Moment hierarchy for the mixed-spin (1, 1/2) Heisenberg model on the deltoidal trihexagonal lattice with the diagonals of its squares, J = (−0.6, 0.3, 1, 0.2)

Spins 1 (A and C sites) and 1/2 (B sites) sit on the infinite deltoidal trihexagonal lattice with the diagonals of its squares. Its 2D cell has six sites (A, B1 to B3, C1, C2), and B1(−1,1) is B1 shifted by (−1,1) cells. Each cell's 24 bonds form four symmetry classes:
class 1, J₁ = −0.6: A–B1, A–B1(−1,1), A–B2, A–B2(−1,0), A–B3, A–B3(0,1) (making a connected net)
class 2, J₂ = 0.3: B1–C1, B1–C2, B2–C1, B2–C2(0,1), B3–C1(−1,0), B3–C2 (making a connected net)
class 3, J₃ = 1: B1–B2, B1–B2(0,−1), B1–B3, B1–B3(1,0), B2–B3(1,0), B2–B3(0,1) (diagonals, making a connected net)
class 4, J₄ = 0.2: A–C1, A–C1(−1,0), A–C1(−1,1), A–C2, A–C2(0,1), A–C2(−1,1) (diagonals, making a connected net)
H = Σ J Sᵢ·Sⱼ counts each bond once, with ħ = 1. Bound the ground-state energy per site, e.

Bounds and proved ranges are rounded outwards (lower ends down, upper ends up). Gaps and percentages come from the printed numbers.

Let c₁, c₂, c₃, c₄ be the means of ⟨S·S⟩ over each class. Then e = −0.6 c₁ + 0.3 c₂ + c₃ + 0.2 c₄. Adding angular momenta shows −c₁ ≥ −1/2 on a bond, 6c₄ ≥ −7 on a six-arm star (A, C1, C2, C1(−1,0), C2(0,1), C1(−1,1), C2(−1,1)), 3c₃ ≥ −3/4 on a triangle (B1, B2, B3(1,0)) and 3c₂ + 3c₃ ≥ −7/4 on a tetrahedron (B1, B2, B3(1,0), C1). Multiplying by 0.6, 1/30, 7/30 and 0.1 and summing gives e ≥ −0.8834.

Any state bounds e from above. These repeat a unit along the given cell vectors, perhaps with commuting or disjoint gates on top, so that interval arithmetic can evaluate them on the infinite lattice.
optimized unit | repeated by | e ≤
18 unentangled spins | (1,1) (1,−2) | −0.4800
18 spins with 72 commuting gates exp(−iθSᶻSᶻ), one a bond, in local axes | (1,1) (1,−2) | −0.5469
one 13-site and one 5-site cluster | (1,1) (1,−2) | −0.5327
one 13-site and one 5-site cluster joined by two 4-site, two 3-site and one 2-site gate | (1,1) (1,−2) | −0.5467

The matrix ⟨P†Q⟩ over any list of operators is positive semidefinite in every state. A ground state averaged over symmetries keeps its energy, so entries can be equated under translations and 12 point operations, and many vanish or coincide by spin symmetries and time reversal. Optimizing over the remaining entries, or moments, is a semidefinite program, whose dual certificate is verified in interval arithmetic. Lists are centred on A, B1 and C1, with 1 included, and reach is the sum of an operator's sites' distances from the centre, in bonds. For example, with A, B1, C1 as sites 0 to 2, the matrix's real part, summed over components, includes
P \ Q | S₀ | S₁ | S₂ | iS₀×S₁ | iS₀×S₂
S₀ | 2 | c₁ | c₄ | −c₁ | −c₄
S₁ | c₁ | 3/4 | c₂ | c₁ | 0
S₂ | c₄ | c₂ | 2 | 0 | c₄
iS₀×S₁ | −c₁ | c₁ | 0 | 1 − (1/2)c₁ | 2c₂ − Re⟨(S₀·S₁)(S₀·S₂)⟩
iS₀×S₂ | −c₄ | 0 | c₄ | 2c₂ − Re⟨(S₀·S₁)(S₀·S₂)⟩ | 4 − c₄ − ⟨(S₀·S₂)²⟩

rung | operators added (how many at each centre) | moments | e ≥ | relative gap to −0.5469 | uncertified c₁, c₂, c₃, c₄ | seconds
1 | Sᵢ to reach 1 (13+9+7) | 14 | −1.1141 | 104% | 0.71, −0.52, −0.17, −1.81 | <0.1
2 | Sᵢ to reach 6 (181+193+199) | 240 | −1.1141 | 104% | 0.71, −0.52, −0.17, −1.81 | 2
3 | Sᵢ·Sⱼ on bonds to reach 3 (66+54+51) | 437 | −0.8390 | 53% | 0.31, −0.31, −0.22, −1.71 | 2
4 | Sᵢ×Sⱼ on bonds to reach 2 (30+22+15) | 522 | −0.6361 | 16% | 0.27, −0.29, −0.16, −1.12 | 5
5 | rank-2 SᵢSⱼ on bonds to reach 2 (30+22+15) | 522 | −0.6361 | 16% | 0.27, −0.29, −0.16, −1.12 | 4
6 | products of spins two steps apart to reach 2 (180+102+90) | 1374 | −0.6130 | 12% | 0.24, −0.31, −0.16, −1.09 | 9
7 | Sᵢ·Sⱼ on bonds to reach 4 (78+86+87); Sᵢ×Sⱼ on bonds to reach 5 (138+142+147); rank-2 SᵢSⱼ on bonds to reach 4 (78+86+87) | 4096 | −0.6127 | 12% | 0.24, −0.31, −0.16, −1.09 | 74
Rank 2 is the symmetric traceless part of the tensor product, and pairs two steps apart get all three products. The levels of a three-arm star require c₂ + 2c₄ ≥ −3.5, but rungs 1, 2 and 3 have −4.14, −4.14 and −3.73. Rung 4 has −2.53.

Starting from rung 6's −0.6130, each group of operators is either dropped or extended by one shell, and the extensions' gains were used to choose rung 7:
operators | e ≥ if dropped | next reach (how many) | moments | e ≥ if extended
Sᵢ | −0.7234 | not run | – | –
Sᵢ·Sⱼ on bonds | −0.6511 | 4 (78+86+87) | 1667 | −0.6130
Sᵢ×Sⱼ on bonds | −0.6587 | 3 (66+54+51) | 1988 | −0.6129
rank-2 SᵢSⱼ on bonds | −0.6130 | 3 (66+54+51) | 1988 | −0.6130
products of spins two steps apart | −0.6361 | 3 (288+318+252) | 2847 | −0.6129
Dropping Sᵢ costs most, 0.1104 or 167% of that rung's gap.

Rung 7 raises the −0.8834 worked out above to −0.6127, with a separate certificate that isn't printed. So −0.6127 ≤ e ≤ −0.5469, which is 0.0669 to 0.1327 below the unentangled state's −0.4800. Minimizing and maximizing a mean under rung 6 and e ≤ −0.5469 bounds it too.
symmetry-averaged mean | rung 7, uncertified | best trial state | proved range
c₁ | 0.243 | 0.226 | 0.060 to 0.412
c₂ | −0.307 | −0.266 | −0.588 to −0.034
c₃ | −0.157 | −0.117 | not run
c₄ | −1.090 | −1.070 | −1.146 to −0.686
S·S on A–B1(−1,0) (2 steps) | 0.092 | not run | −0.337 to 0.382
S·S on A–A(1,0) (2 steps) | 0.825 | not run | ≥ −0.130
S·S on A–C1(0,1) (3 steps) | −0.844 | not run | −1.247 to 0.463
S·S on A–B1(1,0) (3 steps) | 0.218 | not run | not run
S·S on A–A(1,1) (4 steps) | 0.837 | not run | not run

At other values of J₂, rung 6 and a state with commuting gates, its repeating unit and angles chosen afresh for each row, give these bounds, beside the rung's uncertified means:
J₂ | e ≥ | e ≤ | relative gap | c₁ | c₂ | c₃ | c₄ | S·S on A–B1(−1,0)
−0.3 | −0.5272 | −0.4502 | 17% | 0.13 | −0.01 | −0.24 | −1.05 | −0.12
−0.1 | −0.5372 | −0.4651 | 16% | 0.15 | −0.09 | −0.24 | −1.09 | −0.05
0.1 | −0.5641 | −0.5018 | 12% | 0.19 | −0.18 | −0.21 | −1.10 | 0.01
0.5 | −0.6872 | −0.6135 | 12% | 0.30 | −0.43 | −0.08 | −1.06 | 0.17
0.7 | −0.7850 | −0.7120 | 10% | 0.35 | −0.54 | 0.01 | −1.03 | 0.24
1.1 | −1.0310 | −0.9701 | 6.3% | 0.41 | −0.67 | 0.15 | −0.98 | 0.35